Temple's bound for Li₂HeH₄¹¹⁺ as a piece of the body-centred cubic lattice

Nuclei 1–7, of charges 1, 3, 2, 1, 1, 1, 3, are fixed at (0,1,1), (1,0,2), (1,2,0), (2,1,1), (2,3,1), (3,0,0) and (3,2,2), in units of 1/√3. An electron in ℝ³, at distances r₁, …, r₇ from them, has H = −½Δ − 1/r₁ − 3/r₂ − 2/r₃ − 1/r₄ − 1/r₅ − 1/r₆ − 3/r₇ in atomic units. We enclose its ground energy E from a trial function's mean ⟨H⟩ and variance σ².

Bounds are rounded outwards (lower ones down, upper ones up), and gaps come from the printed numbers. Each basis's ⟨H⟩ and Eckart's numerator are rounded up, and ρ and Eckart's denominator down.

The point group Cs makes the sites within {1,5} and {2,7} equivalent. The distances, which the sums use unrounded, are
site | to 1 | to 2 | to 3 | to 4 | to 5 | to 6 | to 7 | others' charge/distance, summed | ⟨H⟩ in its 1s orbital
1 | 0 | 1 | 1 | 1.15 | 1.63 | 1.91 | 1.91 | 8.57 | −7.33
2 | 1 | 0 | 1.63 | 1 | 1.91 | 1.63 | 1.63 | 6.20 | −10.7
3 | 1 | 1.63 | 0 | 1 | 1 | 1.63 | 1.63 | 7.29 | −9.10
4 | 1.15 | 1 | 1 | 0 | 1.15 | 1 | 1 | 10.7 | −8.43
6 | 1.91 | 1.63 | 1.63 | 1 | 1.91 | 0 | 1.63 | 6.94 | −6.61

The ground state has no node, so the group leaves it unchanged, and all trial functions below are invariant too. If ρ is at most the next level of that symmetry, then ⟨(H−E)(H−ρ)⟩ ≥ 0, so E ≥ ⟨H⟩ − σ²/(ρ − ⟨H⟩) once ⟨H⟩ < ρ. Birman–Schwinger with N Sturmian shells on each of the 7 sites and a bounded tail certifies these floors under the first three such levels:
N | lowest | second | third | time
2 | −18.1 | −14.4 | −11.9 | 30 ms
4 | −12.5 | −10.2 | −8.41 | 40 ms
6 | −11.7 | −9.60 | −7.98 | 0.1 s
8 | −11.6 | −9.48 | −7.93 | 0.7 s
10 | −11.53 | −9.431 | −7.912 | 4.0 s
So take ρ = −9.44.

As a first trial function u, add up
e^(−6rᵢ²) for i = 1,5;
10e^(−6rᵢ²) for i = 2,7;
−e^(−0.8r₃²) + 2e^(−6r₃²);
6e^(−0.8r₄²) + 3e^(−6r₄²);
−2e^(−0.8r₆²).
With T = −½Δ and V = T − H, normalized u has ⟨T⟩ = 3.17, ⟨V⟩ = 14.27, ‖Tu‖² = 33.3, 2⟨Tu,Vu⟩ = 131.9 and ⟨V²⟩ = 241.8. So ⟨H⟩ is in [−11.10, −11.09] and σ² = ‖Hu‖² − ⟨H⟩² ≈ 33.3 − 131.9 + 241.8 − 123.1, from unrounded integrals, is at most 20.1, which gives E ≥ −11.10 − 20.1/1.65 ≥ −23.3.

Now give each site Gaussians with exponents 0.15×2.5ʲ, j = 0–31 for s, 1–10 for p, 1–6 for d and 2–4 for f, and keep their combinations of that symmetry; the interval integrals take 21 s. Temple uses the Ritz vector, and Lehmann's bound is Temple's maximized over the basis, which grows in j or in angular momentum, whichever gives the smaller σ². The split is the percentage of σ² within 0.05 of a site, from 0.05 to 0.5, and beyond 0.5 (uncertified).
basis | size | ⟨H⟩ | σ² ≤ | split | Temple | Lehmann | its gap/(−E)
s, j≤3 | 20 | −11.04 | 11.5 | 38/52/10 | −18.3 | −15.2 | 36%
sp, j≤3 | 56 | −11.15 | 11.0 | 41/52/7 | −17.6 | −14.4 | 28%
sp, j≤6 | 107 | −11.45 | 10.2 | 88/12/<1 | −16.6 | −13.1 | 14%
sp, j≤10 | 175 | −11.470 | 2.16 | 98/1/1 | −12.54 | −11.91 | 3.8%
sp, j≤15 | 200 | −11.4708 | 0.253 | 90/6/4 | −11.596 | −11.557 | 0.75%
sp, j≤20 | 225 | −11.4708 | 0.0496 | 49/32/19 | −11.496 | −11.492 | 0.18%
spd, j≤20 | 339 | −11.4715 | 0.0252 | 91/5/4 | −11.484 | −11.483 | 0.10%
spd, j≤25 | 364 | −11.47157 | 0.00471 | 53/28/19 | −11.4739 | −11.4736 | 0.018%
spd, j≤31 | 394 | −11.471576 | 0.00253 | 13/52/35 | −11.47283 | −11.47251 | 0.0081%
spdf, j≤31 | 472 | −11.471616 | 0.000408 | 43/29/28 | −11.47182 | −11.47179 | 0.0015%
In the last row Temple's bound is 0.000408/2.03 ≈ 0.00020 under ⟨H⟩, and beats the Sturmian floor −11.53.

Raising the top exponent from 1431 to 139698 divides σ² by 8.5 and lifts Temple's bound by 0.94, while the unrounded ⟨H⟩ moves by 6×10⁻⁵. A missing cusp costs variance in proportion to (charge × ψ)² at the site. The best ψ has |ψ| = 0.25 at {1,5}, |ψ| = 1.6 at {2,7}, |ψ| = 0.38 at {3}, |ψ| = 0.71 at {4} and |ψ| = 0.081 at {6}, which, counting every site, predicts shares of <1%, 97%, 1%, 1% and <1%; within 0.05 of the sites, the row sp, j≤10 has <1%, 97%, 1%, 1% and <1%. In the row sp, j≤6, Lehmann's vector cuts Temple's error, measured from −11.471616, 3.1-fold although only 66% of it is the wanted state; 31% is the last row's second Ritz state, at −9.38.

Leaving out some of the 472 functions moves the two unrounded bounds as follows:
left out | ⟨H⟩ rises by | Lehmann falls by
j>10 | 5.6×10⁻⁵ | 0.41
exponents up to 0.375 | 9.2×10⁻⁷ | 6.8×10⁻⁶
p | 0.0029 | 0.047
d | 0.00034 | 0.0047
f | 4.0×10⁻⁵ | 0.00071
those on {1,5} | 0.0023 | 0.022
those on {2,7} | 0.28 | 0.19
those on {3} | 0.0049 | 0.0049
those on {4} | 0.0066 | 0.079
those on {6} | 8.8×10⁻⁵ | 0.0023

The second level's floor from N = 2, −14.4, is under E itself and can't serve as ρ. With ρ = −10.2 from N = 4, Temple's last gap would be 0.00032 in place of 0.00020. Ignoring symmetry, ρ couldn't exceed the first excited level, about −10.572 (uncertified), which would widen the gap at least 2.2-fold. Lehmann's method with two levels under ρ = −7.92 gives E ≥ −11.47172. Its floor for the second level of this symmetry, with the second Ritz value, puts that level in [−9.38258, −9.38237], which is [2.08903, 2.08935] above E. By Eckart's inequality, at most (⟨H⟩ − E)/(ρ − E) ≤ 0.00011/2.03 ≤ 5.5×10⁻⁵ of the last Ritz vector's squared norm lies outside the true state. Altogether −11.47172 ≤ E ≤ −11.471616.